Bounds on the magnetization curve of the spin-1 Heisenberg antiferromagnet on a six-coordinated trigonal net, J = (2/3, 1, 1/2)

Spins 1 sit on an infinite six-coordinated trigonal net. Its 3D cell has three sites (A1 to A3), and A3(−1,0,1) is A3 shifted by (−1,0,1) cells. Each cell's nine bonds form three symmetry classes:
class 1, J₁ = 2/3: A1–A2, A1–A3(−1,0,1), A2–A3(−1,0,−1) (making chains)
class 2, J₂ = 1: A1–A2(0,1,1), A1–A3(0,1,0), A2–A3 (making chains)
class 3, J₃ = 1/2: A1–A1(1,1,0), A2–A2(0,1,0), A3–A3(1,0,0) (making chains)
H = Σ J Sᵢ·Sⱼ − h Σ Sᶻᵢ counts each bond once, with ħ = 1. Bound the ground-state energy per site e at every h ≥ 0, and the field h* at which all spins become polarized.

Decimal bounds and ranges are rounded outwards (lower ends down, upper ends up), the cone's coefficient of sin²θ up and its highest h down. Gaps and the trial energy's size come from the rounded bounds.

Let c₁, c₂, c₃ be the mean of ⟨S·S⟩ over each class, and m that of ⟨Sᶻ⟩. Then e = (2/3)c₁ + c₂ + (1/2)c₃ − hm. A piece with total spin T has Tᶻ ≤ T, so any rising line under its levels, plotted against T, is an operator inequality in Tᶻ. Averaged over the piece's symmetry copies, it holds for these means in any state. S₁, S₂, … are a piece's spins as listed, and a sum of spins shares its letter with its quantum number.

The bond A1–A2 has levels −2, −1, 1 at T = 0, 1, 2, so c₁ ≥ max[−2, 2m − 2, 4m − 3].
The bond A1–A2(0,1,1) likewise gives c₂ ≥ max[−2, 2m − 2, 4m − 3].
The bond A1–A1(1,1,0) likewise gives c₃ ≥ max[−2, 2m − 2, 4m − 3].
(a) On the square {A1, A2(0,1,0), A2, A3(0,1,0)} (opposite corners first), K = S₁+S₂, L = S₃+S₄ and T = K+L give K·L = (1/2)T(T+1) − (1/2)L(L+1) − (1/2)K(K+1). Its lowest level for each T is −6, −5, −3, 0, 4 at T = 0, 1, 2, 3, 4, and Tᶻ averages to 4m. So
  c₁ + 2c₂ + c₃ ≥ max[−6, 4m − 6, 8m − 7, 12m − 9, 16m − 12].
(b) On the six-arm star {A1, A2, A3(0,1,0), A1(1,1,0), A1(−1,−1,0), A2(0,1,1), A3(−1,0,1)}, K = S₂+…+S₇ and T = S₁+K give S₁·K = (1/2)T(T+1) − (1/2)K(K+1) − 1. Its lowest level for each T is −2, −3, −4, −5, −6, −7, −1, 6 at T = 0, 1, 2, 3, 4, 5, 6, 7, and Tᶻ averages to 7m. So
  2c₁ + 2c₂ + 2c₃ ≥ max[−7, 42m − 37, 49m − 43].
(c) On the four-arm star {A1, A2, A3(0,1,0), A2(0,1,1), A3(−1,0,1)}, K = S₂+S₃+S₄+S₅ and T = S₁+K give S₁·K = (1/2)T(T+1) − (1/2)K(K+1) − 1. Its lowest level for each T is −2, −3, −4, −5, −1, 4 at T = 0, 1, 2, 3, 4, 5, and Tᶻ averages to 5m. So
  2c₁ + 2c₂ ≥ max[−5, 20m − 17, 25m − 21].

Minimizing e under these, with c₁ ≤ 1, c₂ ≤ 1, c₃ ≤ 1 and |m| ≤ 1, gives a broken line:
h | optimal c₁, c₂, c₃ | optimal m | e ≥
0 to 2/3 | −1/2, −2, −1 | 0 | −17/6
2/3 to 8/3 | −1, −3/2, −1 | 1/4 | −8/3 − (1/4)h
8/3 to 13/3 | −7/5, −11/10, −1 | 3/10 | −38/15 − (3/10)h
13/3 to 20/3 | −1, −1/2, −1 | 1/2 | −5/3 − (1/2)h
20/3 to 26/3 | 0, 0, 0 | 3/4 | −(3/4)h
above 26/3 | 1, 1, 1 | 1 | 13/6 − h
As e is concave in h, and its slope is at least −1, only the corners need proof, each by a positive combination of the inequalities. For example:
  h = 0: e = (1/3)c₂ + (1/2)(c₁ + c₂ + c₃) + (1/6)(c₁ + c₂) ≥ −2/3 − 7/4 − 5/12 = −17/6
  h = 13/3: e = (1/6)(c₁ − 2m) + (1/2)(c₁ + 2c₂ + c₃ − 8m) ≥ −1/3 − 7/2 = −23/6
  h = 26/3: e = (2/3)(c₁ − 4m) + (c₂ − 4m) + (1/2)(c₃ − 4m) ≥ −2 − 3 − 3/2 = −13/2

Trial states give upper bounds. In the cone state the spins have azimuth 0° at A1, 160° at A2, 320° at A3, advancing by 240°, 240° and 115° per cell along the axes, and one polar angle θ. So e ≤ −1.8166 sin²θ + (13/6) cos²θ − h cos θ, which is least at cos θ ≈ 0.1255 h, up to 1.
State 1 has all spins up: c₁ = 1, c₂ = 1, c₃ = 1 and m = 1, so e ≤ 13/6 − h.

The pieces are added one at a time below. Gaps are relative to 1.816, the size of the trial energy at h = 0. The last column is what the inequalities allow once e is at most the trial energy, before that is rounded.
h | e ≥ from bonds | with (a) | with (b) | with (c) | e ≤ | gap | m over its saturated value
0 | −4.334 | −3.334 | −3.084 | −2.834 | −1.816 (cone) | 56% | ≤ 0.47
2 | −4.334 | −3.334 | −3.250 | −3.167 | −2.067 (cone) | 61% | ≤ 0.63
4 | −4.334 | −3.750 | −3.750 | −3.734 | −2.820 (cone) | 50% | ≤ 0.79
6 | −5.167 | −4.667 | −4.667 | −4.667 | −4.076 (cone) | 33% | 0.23 to 0.91
8 | −6.167 | −6.000 | −6.000 | −6.000 | −5.833 (state 1) | 9.2% | 0.62 to 1.00

Above h = 26/3 the lower bound equals the polarized state's energy, so h* ≤ 26/3. The cone is lower than that state up to h = 7.966. So 7.966 ≤ h* ≤ 8.667.